# A lower bound from sets of anticommuting Pauli strings: 3 electrons in 3 orbitals of CoNH₃

CoNH₃. We keep 3 electrons in 3 localized ROHF/def2-SVP orbitals of the doublet, and freeze the other 34. Filled in the mean field: 1 = d(Co). Half filled: 2 = s(Co). Empty: 3 = d′(Co). Only the repulsion integrals that round to at least 20 millihartree in size are kept, and the mean field of the others is included in h.

H = Σ h_pq E_pq + ½ Σ (pq|rs) (E_pq E_rs − δ_qr E_ps), where E_pq = a†_p↑ a_q↑ + a†_p↓ a_q↓. It is defined by these rounded integrals, in units of 5 millihartree, with h_pq = h_qp and (pq|rs) = (qp|rs) = (rs|pq). Any others are zero.
h11 = −295, h22 = −148, h33 = −290, h23 = −13
(11|11) = 179, (11|22) = 58, (11|33) = 166, (22|22) = 45, (22|33) = 58, (33|33) = 185
(13|13) = 8
(11|23) = 7, (33|23) = 7

Proved bounds are rounded outwards, and the gaps between them come from the printed numbers. Means, estimates and other approximate numbers below are rounded one at a time, so a list of them can miss its exact total in the last digit, and one that shows as zero may just be small. The bounds and gains that are used to compare choices come from unrounded coefficients, so a proof with rounded ones can differ from them. Choices that are combined are tuned again together, so their gains do not simply add.

The aim is to bound the lowest energy E with two up and one down electron from below, mainly by using which terms of H anticommute.

## Pauli strings

Give each spin orbital a qubit, and write a string as its 3 up qubits, a dot and its 3 down qubits. The Jordan–Wigner mapping turns an occupation into (1 − Z)/2, and a hop a†_p a_q + a†_q a_p into (XZ…ZX + YZ…ZY)/2, running from p to q. With fixed numbers of up and down electrons, exchanging X and Y in a half that has an even number of each, as all of ours do, leaves a string's mean unchanged. So we may add up the coefficients of such equivalent strings, and later use whichever of them is convenient. Then E is the mean, in the ground state, of
−352.75 − 7.25 ZII·III + 4.75 IZI·III − 11.25 IIZ·III − 7.25 III·ZII + 4.75 III·IZI − 11.25 III·IIZ + 14.5 ZZI·III + 39.5 ZIZ·III + 44.75 ZII·ZII + 14.5 ZII·IZI + 41.5 ZII·IIZ + 14.5 IZZ·III + 14.5 IZI·ZII + 11.25 IZI·IZI + 14.5 IZI·IIZ + 41.5 IIZ·ZII + 14.5 IIZ·IZI + 46.25 IIZ·IIZ + 14.5 III·ZZI + 39.5 III·ZIZ + 14.5 III·IZZ − 2.5 IXX·III − 3.5 ZXX·III − 3.5 IXX·ZII − 3.5 IXX·IIZ − 2.5 III·IXX − 3.5 ZII·IXX − 3.5 IIZ·IXX − 3.5 III·ZXX + 8 XZX·XZX

Each string P has P² = 1, so 1 ± P = (1 ± P)²/2 is a square. Bounding every string by itself gives E ≥ −352.75 − 460.75 = −813.5.

## A trial state

H is small enough to diagonalize numerically, so we use the ground state and its energy to choose a short trial state, allowing up to nine configurations and 36 determinants in all. For an upper bound, mix these configurations, where |↑20⟩ means a†_1↑ a†_2↑ a†_2↓ acting on the vacuum, and so on:
φ1 = |↑↑↓⟩ − 2|↑↓↑⟩ + |↓↑↑⟩
φ2 = |↑20⟩
The determinant |↑↑↓⟩ has the energy −295 − 148 − 290 + 58 + 166 + 58 = −451. By the Slater–Condon rules, the lower triangle of ⟨φi|H + 451|φj⟩ is
φ1: −48
φ2: −18, 21
Take ψ = 10 φ1 + 6 φ2. Then ⟨ψ|H + 451|ψ⟩ = −6204 and ⟨ψ|ψ⟩ = 636, so E ≤ −451 − 6204/636 ≤ −460.75.

## Using the numbers of electrons

A term c P wastes |c| + c ⟨P⟩, which we work out, like the later slacks and sums of squares, from unrounded means. In ψ, the strings with only Z waste about 324.7, because they can't all take their best signs at once, and the others waste 28.1. But the numbers of electrons are fixed, so
M↑ = 1 + ZII·III + IZI·III + IIZ·III
M↓ = −1 + III·ZII + III·IZI + III·IIZ
are zero. So we can add ½ (M B + B M) for any B, which is the product M B without the pairs of strings that anticommute. Each string in B adds its coefficient to all its products with a single Z, so it can reduce several of them at once. We can also subtract a product (1 ± P)(1 ± P′) of commuting strings, which is a square, and wastes little if one factor nearly vanishes in ψ. We let B have a constant, each single Z and each hop with a nonzero (pq|rr), and allow every product in which P and P′ are single Z, or are ZZ that share a Z. We expect good multiples to cancel the strings whose signs are wrong for ψ, and to leave large ones with the right sign, as the next step will need those. To find the multiples, we don't use ψ, but look ahead, and tune them for a high bound together with sets of anticommuting strings of any size, with a small penalty on the products. We keep those multiples throughout, though others may suit single strings or pairs better. With multiples that were tuned numerically, together with anticommuting sets, adding
M↑ (−2.25 − 13.5 ZII·III − IZI·III − 13.5 IIZ·III − 14.5 III·ZII − 14.5 III·IIZ + 3.25 IXX·III + 1.5 III·IXX) + M↓ (2 − 23 ZII·III − 27 IIZ·III − 19.75 III·ZII + 5.25 III·IZI − 19.75 III·IIZ + 0.75 IXX·III)
and subtracting
1.5(1 + IZI·III)(1 + III·IZI) + 8.5(1 + ZIZ·III)(1 − ZII·IZI) + 4(1 + ZIZ·III)(1 + ZII·IIZ)
leaves the constant −433.25 and these strings.

| string | coefficient | mean in ψ |
| --- | --- | --- |
| III·IIZ | −4 | 0.69 |
| ZII·ZII | 7.25 | −1.00 |
| IZI·IZI | 9.75 | −0.89 |
| IIZ·IZI | −4 | 0.57 |
| IIZ·IIZ | 0.75 | −0.89 |
| ZXX·III | −0.25 | −0.38 |
| IXX·ZII | −2.75 | 0.38 |
| IXX·IZI | 0.75 | −0.38 |
| IXX·IIZ | −2.75 | 0.38 |
| III·IXX | −1 | 0.19 |
| ZII·IXX | −2 | −0.19 |
| IZI·IXX | 1.5 | −0.19 |
| IIZ·IXX | −2 | 0.19 |
| III·ZXX | −3.5 | 0.19 |
| XZX·XZX | 8 | −0.31 |

The products waste about 0.0. Now the strings with only Z waste about 4.2 and the others 18.6, and bounding each by itself gives E ≥ −433.25 − 50.25 = −483.5.

## Pairs of anticommuting strings

Two strings anticommute when the number of places at which they have different letters, neither of them I, is odd. If all the strings in A = Σ c P anticommute with each other, their cross terms cancel and A² = Σ c². So for any r ≥ √(Σ c²), r + A ≥ (r + A)²/2r ≥ 0, and the whole set costs r in place of Σ |c|. We take r to be that root, rounded up. A small term x that joins a large term z then adds only about x²/2z. So we expect a string whose mean is small to do best with a partner that is large and already has the right sign. A large string can be divided among several sets, and it is best divided in proportion to the sizes of its partners.

Searching numerically through the 53 inequivalent pairs for the best bound, and then dropping any that add little, gives these.

| set | r | slack in ψ |
| --- | --- | --- |
| 2.7 IZI·IZI − 2.75 IXX·ZII | 3.86 | 0.43 |
| 0.7 IZI·IZI + 0.75 IXX·IZI | 1.03 | 0.13 |
| 2.85 IZI·IZI − 2.75 IXX·IIZ | 3.97 | 0.40 |
| −1.3 IIZ·IZI − III·IXX | 1.65 | 0.72 |
| 2 IZI·IZI − 2 ZII·IXX | 2.83 | 1.43 |
| 1.5 IZI·IZI + 1.5 IZI·IXX | 2.13 | 0.52 |
| −2.7 IIZ·IZI − 2 IIZ·IXX | 3.37 | 1.45 |
| 0.75 IIZ·IIZ − 0.6 III·ZXX | 0.97 | 0.19 |
| −4 III·IIZ + 4.7 XZX·XZX | 6.18 | 1.96 |
| −2.9 III·ZXX + 3.3 XZX·YZY | 4.4 | 2.82 |

That leaves, outside any set,
7.25 ZII·ZII − 0.25 ZXX·III
whose sizes add up to 7.5, with a slack of about 0.34 in ψ.
Hence E ≥ −433.25 − 3.86 − 1.03 − 3.97 − 1.65 − 2.83 − 2.13 − 3.37 − 0.97 − 6.18 − 4.4 − 7.5 = −471.14.

## Larger sets

The same square shows that the means of anticommuting strings obey the uncertainty relation Σ ⟨P⟩² ≤ 1. The bound above, with its best shares, would be reached if each string had the mean −c/r of its set, or ±1 outside any set. A larger set can help only if those means break the relation. Repeat the numerical search, with sets of any size. Its result includes eight larger sets. The table has the three with the largest r, and for comparison four random sets, cut to their three largest strings. The last column is what each would add alone to the pairs' bound (computed, not proved).

| source | strings | means that reach the bound | their sum of squares | the same sum in ψ | gain |
| --- | --- | --- | --- | --- | --- |
| the search | III·IIZ, III·ZXX, XZX·YZY | 0.65, 0.65, −0.76 | 1.42 | 0.60 | 1.2 |
| the search | IIZ·IZI, IXX·ZII, IIZ·IXX, YZY·YZY | 0.80, 0.71, 0.60, −0.76 | 2.08 | 0.60 | 2.0 |
| the search | IZI·IZI, IXX·ZII, IZI·IXX | −0.71, 0.71, −0.71 | 1.50 | 0.96 | 0.8 |
| random | IZI·IZI, IXX·IZI, III·ZXX | −0.71, −0.71, 0.65 | 1.42 | 0.96 | 0.3 |
| random | IIZ·IZI, IXX·ZII, YZY·XZX | 0.80, 0.71, −0.76 | 1.72 | 0.57 | 0.7 |
| random | IIZ·IZI, ZII·IXX, XZX·YZY | 0.80, 0.71, −0.76 | 1.72 | 0.46 | 0.7 |
| random | IIZ·IIZ, ZXX·III, IIZ·IXX | −0.76, 1.00, 0.60 | 1.94 | 0.96 | 0.2 |

In full, that search gives these sets.

| set | r | slack in ψ |
| --- | --- | --- |
| 2.2 IZI·IZI − 0.9 IXX·IIZ − III·IXX | 2.58 | 0.10 |
| 1.9 IZI·IZI + 0.75 IXX·IZI − 0.9 ZII·IXX | 2.24 | 0.44 |
| 2.4 IZI·IZI − 0.85 IXX·IIZ − 1.1 ZII·IXX | 2.78 | 0.54 |
| 3.25 IZI·IZI − 1.2 IXX·ZII + 1.5 IZI·IXX | 3.78 | 0.16 |
| 0.75 IIZ·IIZ − 0.3 IXX·IIZ − 0.3 III·ZXX | 0.87 | 0.04 |
| −4 III·IIZ − 2.4 III·ZXX + 3.7 XZX·YZY | 5.96 | 1.60 |
| −2.9 IIZ·IZI − 1.55 IXX·ZII − 2 IIZ·IXX + 3.1 YZY·YZY | 4.95 | 1.35 |
| −1.1 IIZ·IZI − 0.7 IXX·IIZ − 0.8 III·ZXX + 1.2 YZY·YZY | 1.95 | 0.53 |

That leaves, outside any set,
7.25 ZII·ZII − 0.25 ZXX·III
whose sizes add up to 7.5, with a slack of about 0.34 in ψ.
Hence E ≥ −433.25 − 2.58 − 2.24 − 2.78 − 3.78 − 0.87 − 5.96 − 4.95 − 1.95 − 7.5 = −465.86.

## Result

So −465.86 ≤ E ≤ −460.75 is proved for this Hamiltonian. The window is 5.11 wide (about 26 millihartree). Diagonalizing in floating point gives E ≈ −460.83, which isn't part of the proof.

# The same method for one N–N σ bond and one lone pair of the cation CN[NH3+]

The cation CH₇N₂⁺ (SMILES CN[NH3+], with its heavy atoms numbered from the left). Bond lengths in Å: N2–N3 1.44. We keep 4 electrons in 3 localized RHF/6-31G* orbitals, and freeze the other 22. Filled in the mean field: 1 = σ(N2–N3), 2 = sp(N2). Empty: 3 = σ*(N2–N3). Only the repulsion integrals that round to at least 20 millihartree in size are kept, and the mean field of the others is included in h.

H = Σ h_pq E_pq + ½ Σ (pq|rs) (E_pq E_rs − δ_qr E_ps), where E_pq = a†_p↑ a_q↑ + a†_p↓ a_q↓. It is defined by these rounded integrals, in units of 10 millihartree, with h_pq = h_qp and (pq|rs) = (qp|rs) = (rs|pq). Any others are zero.
h11 = −284, h22 = −242, h33 = −201, h12 = −15, h13 = −22, h23 = −8
(11|11) = 76, (11|22) = 49, (11|33) = 68, (22|22) = 73, (22|33) = 56, (33|33) = 70
(12|12) = 3, (13|13) = 18, (23|23) = 4
(11|12) = 2, (11|13) = −3, (11|23) = 4, (22|12) = 3, (22|13) = 14, (33|12) = 2, (33|13) = 4, (33|23) = 2
(12|23) = 3

The aim is to bound the lowest energy E with two up and two down electrons from below, mainly by using which terms of H anticommute.

## Pauli strings

Give each spin orbital a qubit, and write a string as its 3 up qubits, a dot and its 3 down qubits. With fixed numbers of up and down electrons, exchanging X and Y in a half that has an even number of each, as all of ours do, leaves a string's mean unchanged, and so does exchanging the two halves, in a ground state that is even or odd under reversing all spins. So we may add up the coefficients of such equivalent strings, and later use whichever of them is convenient. Then E is the mean, in that ground state, of
−511.75 + 139.5 ZII·III + 104 IZI·III + 53 IIZ·III + 23 ZZI·III + 25 ZIZ·III + 19 ZII·ZII + 24.5 ZII·IZI + 34 ZII·IIZ + 26 IZZ·III + 18.25 IZI·IZI + 28 IZI·IIZ + 17.5 IIZ·IIZ − 21 XXI·III − 2 XXZ·III − 2 XXI·ZII − 3 XXI·IZI − 2 XXI·IIZ − 11 XIX·III − 18 XZX·III + 3 XZX·ZII − 14 XZX·IZI − 4 XZX·IIZ − 6 IXX·III − 4 ZXX·III − 4 IXX·ZII − 2 IXX·IIZ + 3 XXI·XXI + 6 XXI·IXX + 18 XZX·XZX + 4 IXX·IXX

Bounding every string by itself gives E ≥ −511.75 − 638.75 = −1150.5.

## A trial state

H is small enough to diagonalize numerically, so we use the ground state and its energy to choose a short trial state, allowing up to nine configurations and 36 determinants in all. For an upper bound, mix these configurations, where |220⟩ means a†_1↑ a†_1↓ a†_2↑ a†_2↓ acting on the vacuum, and so on:
φ1 = |220⟩
φ2 = |022⟩
The determinant |220⟩ has the energy −2·284 − 2·242 + 76 + 73 + 4·49 − 2·3 = −713. By the Slater–Condon rules, the lower triangle of ⟨φi|H + 713|φj⟩ is
φ1: 0
φ2: 18, 186
Take ψ = 10 φ1 − φ2. Then ⟨ψ|H + 713|ψ⟩ = −174 and ⟨ψ|ψ⟩ = 101, so E ≤ −713 − 174/101 ≤ −714.72.

## Using the numbers of electrons

A term c P wastes |c| + c ⟨P⟩, which we work out, like the later slacks and sums of squares, from unrounded means. In ψ, the strings with only Z waste about 312.3, and the others waste 123.4. But the numbers of electrons are fixed, so
M↑ = 1 + ZII·III + IZI·III + IIZ·III
is zero. So we can add ½ (M B + B M) for any B, which is the product M B without the pairs of strings that anticommute. With multiples that were tuned numerically, together with anticommuting sets, adding
M↑ (−41.75 − 10 ZII·III − 13 IZI·III − 1.25 IIZ·III − 19 III·ZII − 13 III·IZI − 15 III·IIZ + 2 XXI·III + 11 XZX·III + 4 IXX·III + 2 III·XXI + 7 III·XZX)
and subtracting
5.25(1 + IZI·III)(1 + III·IZI) + 2.5(1 − IIZ·III)(1 − III·IIZ)
leaves the constant −585.5 and these strings.

| string | coefficient | mean in ψ |
| --- | --- | --- |
| ZII·III | 68.75 | −0.98 |
| IZI·III | 25.75 | −1.00 |
| ZIZ·III | 13.75 | −1.00 |
| ZII·IZI | −7.5 | 0.98 |
| IZZ·III | 11.75 | −0.98 |
| XXI·III | −17 | 0.00 |
| XXI·IZI | −1 | 0.00 |
| XZX·ZII | 10 | 0.00 |
| XZX·IZI | −7 | 0.00 |
| XZX·IIZ | 3 | 0.00 |
| IXX·III | −2 | 0.00 |
| IXX·ZII | −4 | 0.00 |
| IXX·IIZ | −2 | 0.00 |
| XXI·XXI | 3 | 0.00 |
| XXI·IXX | 6 | 0.00 |
| XZX·XZX | 18 | −0.20 |
| IXX·IXX | 4 | 0.00 |

The products waste about 0.1. Now the strings with only Z waste about 1.7 and the others 73.4, and bounding each by itself gives E ≥ −585.5 − 204.5 = −790.

## Pairs of anticommuting strings

Searching numerically through the 104 inequivalent pairs for the best bound, and then dropping any that add little, gives these.

| set | r | slack in ψ |
| --- | --- | --- |
| 27.25 ZII·III − 17 XXI·III | 32.12 | 5.41 |
| 16 ZII·III + 10 XZX·ZII | 18.87 | 3.19 |
| 11.2 ZII·III − 7 XZX·IZI | 13.21 | 2.23 |
| 4.8 ZII·III + 3 XZX·IIZ | 5.67 | 0.97 |
| 3.9 ZIZ·III − 2 IYY·III | 4.39 | 0.49 |
| 7.4 IZI·III − 4 IYY·ZII | 8.42 | 1.02 |
| 3.9 ZIZ·III − 2 IYY·IIZ | 4.39 | 0.49 |
| 5.95 ZIZ·III + 3 XXI·XXI | 6.67 | 0.72 |
| 9.5 ZII·III + 6 XZX·XZX | 11.24 | 0.74 |
| −7.5 ZII·IZI + 4.7 XZX·XZX | 8.86 | 0.58 |
| 11.75 IZZ·III + 7.3 XZX·XZX | 13.84 | 0.88 |
| 10.95 IZI·III + 6 IYY·XXI | 12.49 | 1.54 |
| 7.4 IZI·III + 4 IYY·IXX | 8.42 | 1.02 |

That leaves, outside any set,
−XXI·IZI
whose sizes add up to 1, with a slack of about 1.00 in ψ.
Hence E ≥ −585.5 − 32.12 − 18.87 − 13.21 − 5.67 − 4.39 − 8.42 − 4.39 − 6.67 − 11.24 − 8.86 − 13.84 − 12.49 − 8.42 − 1 = −735.09.

## Larger sets

Repeat the numerical search, with sets of any size. Its result includes eight larger sets. The table has the three with the largest r, and for comparison four random sets, cut to their three largest strings. The last column is what each would add alone to the pairs' bound (computed, not proved).

| source | strings | means that reach the bound | their sum of squares | the same sum in ψ | gain |
| --- | --- | --- | --- | --- | --- |
| the search | ZII·III, XXI·III, XZX·ZII, XZX·XZX | −0.85, 0.53, −0.53, −0.53 | 1.56 | 1.00 | 7.4 |
| the search | IZI·III, XXI·III, IYY·ZII, IYY·XXI | −0.88, 0.53, 0.48, −0.48 | 1.51 | 1.00 | 3.8 |
| the search | ZII·III, XXI·III, XZX·IZI | −0.85, 0.53, 0.53 | 1.28 | 0.96 | 2.9 |
| random | ZII·III, YYI·IYY, XZX·YZY | −0.85, −0.48, −0.53 | 1.23 | 1.00 | 1.2 |
| random | IZI·III, XXI·III, IYY·IXX | −0.88, 0.53, −0.48 | 1.28 | 1.00 | 1.4 |
| random | ZIZ·III, YYI·IYY, IXX·IYY | −0.89, −0.48, −0.48 | 1.25 | 1.00 | 0.2 |
| random | IZZ·III, XXI·III, XZX·XZX | −0.85, 0.53, −0.53 | 1.28 | 1.00 | 1.8 |

In full, that search gives these sets.

| set | r | slack in ψ |
| --- | --- | --- |
| 13.8 ZII·III − 2 XXI·III − 4.5 XZX·IZI | 14.66 | 1.13 |
| 4.9 ZIZ·III − 0.7 XXI·III − 2 IYY·III | 5.34 | 0.44 |
| 54.95 ZII·III − 7.9 XXI·III + 10 XZX·ZII + 14.8 XZX·XZX | 58.32 | 1.53 |
| 11.75 IZZ·III − 1.7 XXI·III + 3 XZX·IIZ + 3.2 XZX·XZX | 12.66 | 0.51 |
| 16.95 IZI·III − 2.4 XXI·III − 4 IYY·ZII + 2.3 IYY·XXI | 17.73 | 0.78 |
| 8.85 ZIZ·III − 0.5 XXI·IZI + 3 YYI·XXI + 1.3 YYI·IYY + 1.3 IXX·YYI + 1.4 IXX·IXX | 9.64 | 0.79 |
| 8.8 IZI·III − 1.2 XXI·III − 2 IYY·IIZ + 1.4 IYY·IXX | 9.22 | 0.42 |
| −7.5 ZII·IZI − 1.1 XXI·III − 2.5 XZX·IZI − 0.5 IZI·XXI + 1.1 IYY·YYI + 1.2 IYY·IXX | 8.17 | 0.82 |

Hence E ≥ −585.5 − 14.66 − 5.34 − 58.32 − 12.66 − 17.73 − 9.64 − 9.22 − 8.17 = −721.24.

## Result

So −721.24 ≤ E ≤ −714.72 is proved for this Hamiltonian. The window is 6.52 wide (about 65 millihartree). Diagonalizing in floating point gives E ≈ −714.86, which isn't part of the proof.

# The same method for one empty orbital and two lone pairs of the cation CN[NH3+] with its N2–N3 bond stretched to 3.30 Å

The cation CH₇N₂⁺ (SMILES CN[NH3+], with its heavy atoms numbered from the left), with its N2–N3 bond stretched from 1.44 to 3.30 Å. We keep 4 electrons in 3 localized RHF/6-31G* orbitals, and freeze the other 22. Filled in the mean field: 1 = sp(N3), 2 = sp(N2). Empty: 3 = p(N2). Only the repulsion integrals that round to at least 20 millihartree in size are kept, and the mean field of the others is included in h.

H = Σ h_pq E_pq + ½ Σ (pq|rs) (E_pq E_rs − δ_qr E_ps), where E_pq = a†_p↑ a_q↑ + a†_p↓ a_q↓. It is defined by these rounded integrals, in units of 10 millihartree, with h_pq = h_qp and (pq|rs) = (qp|rs) = (rs|pq). Any others are zero.
h11 = −169, h22 = −212, h33 = −181, h12 = −1, h13 = 3, h23 = 3
(11|11) = 69, (11|22) = 20, (11|33) = 19, (22|22) = 81, (22|33) = 64, (33|33) = 68
(23|23) = 8
(11|13) = 6, (11|23) = −2, (22|13) = −4, (33|13) = −5

The aim is to bound the lowest energy E with two up and two down electrons from below, mainly by using which terms of H anticommute.

## Pauli strings

Give each spin orbital a qubit, and write a string as its 3 up qubits, a dot and its 3 down qubits. With fixed numbers of up and down electrons, exchanging X and Y in a half that has an even number of each, as all of ours do, leaves a string's mean unchanged, and so does exchanging the two halves, in a ground state that is even or odd under reversing all spins. So we may add up the coefficients of such equivalent strings, and later use whichever of them is convenient. Then E is the mean, in that ground state, of
−408.5 + 95.5 ZII·III + 91.5 IZI·III + 68 IIZ·III + 10 ZZI·III + 9.5 ZIZ·III + 17.25 ZII·ZII + 10 ZII·IZI + 9.5 ZII·IIZ + 28 IZZ·III + 20.25 IZI·IZI + 32 IZI·IIZ + 17 IIZ·IIZ − 2 XXI·III + 4 XIX·III − XZX·III − 6 XZX·ZII + 4 XZX·IZI + 5 XZX·IIZ + 2 IXX·III + 2 ZXX·III + 2 IXX·ZII + 8 IXX·IXX

Bounding every string by itself gives E ≥ −408.5 − 444.5 = −853.

## A trial state

H is small enough to diagonalize numerically, so we use the ground state and its energy to choose a short trial state, allowing up to nine configurations and 36 determinants in all. For an upper bound, mix these configurations, where |220⟩ means a†_1↑ a†_1↓ a†_2↑ a†_2↓ acting on the vacuum, and so on:
φ1 = |220⟩
φ2 = |202⟩
The determinant |220⟩ has the energy −2·169 − 2·212 + 69 + 81 + 4·20 = −532. By the Slater–Condon rules, the lower triangle of ⟨φi|H + 532|φj⟩ is
φ1: 0
φ2: 8, 45
Take ψ = 10 φ1 − 2 φ2. Then ⟨ψ|H + 532|ψ⟩ = −140 and ⟨ψ|ψ⟩ = 104, so E ≤ −532 − 140/104 ≤ −533.34.

## Using the numbers of electrons

A term c P wastes |c| + c ⟨P⟩, which we work out, like the later slacks and sums of squares, from unrounded means. In ψ, the strings with only Z waste about 286.7, and the others waste 32.9. But the numbers of electrons are fixed, so
M↑ = 1 + ZII·III + IZI·III + IIZ·III
is zero. So we can add ½ (M B + B M) for any B, which is the product M B without the pairs of strings that anticommute. With multiples that were tuned numerically, together with anticommuting sets, adding
M↑ (−60.5 − 0.5 ZII·III − 9.5 IZI·III − 8 IIZ·III − 20.25 III·IZI − 10 III·IIZ − 1.75 XZX·III − 2 IXX·III + 2.75 III·XZX)
and subtracting
17.25(1 + ZII·III)(1 + III·ZII) + 5.25(1 − IIZ·III)(1 − III·IIZ) + 8.75(1 − ZII·IZI)(1 − ZII·IIZ) + 1.75(1 + IZZ·III)(1 + IZI·IIZ)
leaves the constant −520 and these strings.

| string | coefficient | mean in ψ |
| --- | --- | --- |
| IZI·III | 1.25 | −0.92 |
| ZIZ·III | 1 | −0.92 |
| ZII·IZI | −1.5 | 0.92 |
| ZII·IIZ | 8.25 | −0.92 |
| XXI·III | −2 | 0.00 |
| XIX·III | 2.25 | 0.00 |
| XZX·ZII | −3.25 | 0.00 |
| XZX·IZI | 6.75 | 0.00 |
| XZX·IIZ | 7.75 | 0.00 |
| IXX·ZII | 2 | 0.00 |
| IXX·IXX | 8 | −0.38 |

The products waste about 0.8. Now the strings with only Z waste about 0.9 and the others 28.9, and bounding each by itself gives E ≥ −520 − 44 = −564.

## Pairs of anticommuting strings

Searching numerically through the 38 inequivalent pairs for the best bound, and then dropping any that add little, gives these.

| set | r | slack in ψ |
| --- | --- | --- |
| 2.2 ZII·IIZ + 2.25 YIY·III | 3.15 | 1.12 |
| −2 XXI·III + 1.9 XZX·IZI | 2.76 | 2.76 |
| −1.5 ZII·IZI + 1.5 XZX·IIZ | 2.13 | 0.75 |
| 6.05 ZII·IIZ + 6.25 XZX·IIZ | 8.7 | 3.12 |
| −1.85 XZX·ZII + 2 ZII·IXX | 2.73 | 2.73 |
| −1.4 XZX·ZII + 1.5 IXX·IYY | 2.06 | 1.48 |
| 1.25 IZI·III + 1.3 IYY·IXX | 1.81 | 0.16 |
| 4.85 XZX·IZI + 5.2 IYY·IXX | 7.12 | 5.12 |

That leaves, outside any set,
ZIZ·III
whose sizes add up to 1, with a slack of about 0.08 in ψ.
Hence E ≥ −520 − 3.15 − 2.76 − 2.13 − 8.7 − 2.73 − 2.06 − 1.81 − 7.12 − 1 = −551.46.

## Larger sets

Repeat the numerical search, with sets of any size. Its result includes three larger sets. The table has those, and for comparison four random sets, cut to their three largest strings. The last column is what each would add alone to the pairs' bound (computed, not proved).

| source | strings | means that reach the bound | their sum of squares | the same sum in ψ | gain |
| --- | --- | --- | --- | --- | --- |
| the search | ZII·IIZ, XXI·III, XZX·IIZ, IZI·XZX, IYY·IYY | −0.70, 0.73, −0.72, −0.68, −0.73 | 2.53 | 1.00 | 6.7 |
| the search | ZII·IIZ, XXI·III, YIY·III, ZII·XZX, ZII·IXX | −0.70, 0.73, −0.72, 0.68, −0.73 | 2.53 | 0.85 | 3.2 |
| the search | ZII·IZI, XZX·ZII, III·XXI, IXX·IYY | 0.70, 0.68, 0.73, −0.73 | 2.02 | 1.00 | 1.3 |
| random | IZI·III, XXI·III, IYY·ZII | −0.68, 0.73, −0.73 | 1.53 | 0.85 | 0.6 |
| random | ZII·IIZ, XZX·ZII, IZI·XZX | −0.70, 0.68, −0.68 | 1.42 | 0.85 | 0.3 |
| random | XXI·III, XZX·IZI, IYY·IXX | 0.73, −0.68, −0.73 | 1.53 | 0.15 | 1.2 |
| random | XXI·III, XZX·IIZ, IYY·IXX | 0.73, −0.72, −0.73 | 1.58 | 0.15 | 0.5 |

In full, that search gives these sets.

| set | r | slack in ψ |
| --- | --- | --- |
| 1.9 ZII·IIZ − 0.4 XXI·III + 2.25 YIY·III − 2.15 ZII·XZX + 2 ZII·IXX | 4.18 | 2.43 |
| −1.5 ZII·IZI − 1.1 XZX·ZII − 0.2 III·XXI + 1.1 IXX·IYY | 2.18 | 0.37 |
| 6.35 ZII·IIZ − 1.4 XXI·III + 7.75 XZX·IIZ + 6.75 IZI·XZX + 6.9 IYY·IYY | 13.99 | 5.47 |

That leaves, outside any set,
1.25 IZI·III + ZIZ·III
whose sizes add up to 2.25, with a slack of about 0.17 in ψ.
Hence E ≥ −520 − 4.18 − 2.18 − 13.99 − 2.25 = −542.6.

## Result

So −542.60 ≤ E ≤ −533.34 is proved for this Hamiltonian. The window is 9.26 wide (about 93 millihartree). Diagonalizing in floating point gives E ≈ −533.56, which isn't part of the proof.